Quantum Max Cut on a sawtooth ring of 3 triangles

On 6 qubits, hᵢⱼ = (1 − SWAPᵢⱼ)/2 projects on a singlet. Bound the top eigenvalue λ of Σ hᵢⱼ over the 9 edges 1–2, 1–3, 1–5, 1–6, 2–3, 3–4, 3–5, 4–5, 5–6.

Bounds are rounded outwards (lower ones down, upper ones up). Percentages come from the printed bounds.

Any state's score bounds λ from below. A maximum cut, {1,3,4,6} | {2,5}, misses 1–3, 1–6, 3–4, and scores 6/2 as a product state. Singlets on the matching 1–2, 3–4, 5–6 leave 1/4 on the other edges, and score 3 + 6/4 = 4.5.

From above, a star of d edges has Σh ≤ (d+1)/2, so the positive parts of 2⟨h⟩ − 1 form a fractional matching. Its dual, yᵢ + yⱼ ≥ 1 with y = 1/2 on every vertex, gives λ ≤ (9 + 3)/2 = 6.

Squares of Hermitian operators are nonnegative, and expand by h² = h and {hᵢⱼ, hᵢₖ} = (hᵢⱼ + hᵢₖ − hⱼₖ)/2. Images are under the 6 symmetries generated by (2 6)(3 5) and (1 3)(4 6).
  (3 − 2(h₁₂ + h₁₃ + h₂₃))² = 9 − 6(h₁₂ + h₁₃ + h₂₃), weight 1, 3 images
The weighted sum is ≥ 0, with constant 3×9 = 27. Each coefficient of −h should reach 6:
  1–2, 1–6, 2–3, 3–4, 4–5, 5–6: 6
  1–3, 1–5, 3–5: 6
So λ ≤ 27/6 = 4.5.

The matching state attains this, so λ = 4.5 exactly, and the stars are 33% off. At level k of a hierarchy, a semidefinite program finds the best sum of squares of degree-k polynomials in Paulis or swaps:
  Pauli level 1 (4 moments): λ ≤ 5.6251, 25% off
  swap level 1 (14 moments): λ ≤ 4.50001, <0.001% off

Total spin 3 scores 0. For each lower total spin S, the top eigenvalue, and its bound from swap level 1 with ⟨hS²⟩ = S(S+1)⟨h⟩ imposed:
  S = 2, irrep [5,1], dimension 6 − 1 = 5: x/2 ≈ 2.651, where x² − 7x + 9 = 0; bound 2.652
  S = 1, irrep [4,2], dimension 15 − 6 = 9: x/2 ≈ 4.181, where x³ − 18x² + 102x − 179 = 0; bound 4.228
  S = 0, irrep [3,3], dimension 20 − 15 = 5: 4.5; bound 4.501
Only S = 0 has a bound reaching λ.